Moments of a positive wave function for a quadratic-plus-sextic potential in four dimensions

A particle in four dimensions has H = −∇² + V with V = r⁶ − 6r² (ħ²/2m = 1). E₀ is its lowest energy with angular momentum ℓ = 1. Enclose E₀ by the method of Handy and Bessis, with no trial state.

Bounds are rounded outwards (lower ones down, upper ones up). Gaps and percentages come from the rounded numbers as printed.

Writing ψ = rYf(r), with Y a spherical harmonic, makes f a radial function in 6 dimensions, with ∇²f = f″ + 5f′/r and weight r⁵.

The lowest eigenfunction f is positive, so μₙ = (r²ⁿ e^(−r⁴/4), f) are moments of a positive measure; set μ₀ = 1. Moving H onto the test function gives Eμₙ = (H(r²ⁿ e^(−r⁴/4)), f), which fixes each next moment.

Eμ₀ = 2μ₁ gives μ₁ = E/2. Now μ₁ ≥ 0, that is E ≥ 0.

Eμ₁ = 6μ₂ − 12μ₀ gives μ₂ = (E² + 24)/12. By Cauchy–Schwarz, μ₀μ₂ − μ₁² ≥ 0, that is 12 − E² ≥ 0. Its real zeros are near −3.46 and 3.4641. It is negative for E ≥ 3.47, so E₀ < 3.47.

Eμ₂ = 10μ₃ − 32μ₁ gives μ₃ = (E³ + 216E)/120. By Cauchy–Schwarz, μ₁μ₃ − μ₂² ≥ 0, that is −E⁴ + 204E² − 1440 ≥ 0. Its real zeros are near −14.0, −2.71, 2.7058 and 14.0. It is negative on [0, 2.7], so E₀ > 2.7.

So 2.70 ≤ E₀ ≤ 3.47, a gap of 8.8% of the height above the bottom of the well (8.72). Numerically (uncertified) E₀ ≈ 3.061. On the same scale the lower bounds 0.00 and 2.70 miss it by 35% and 4.1%, and the upper by 4.7%.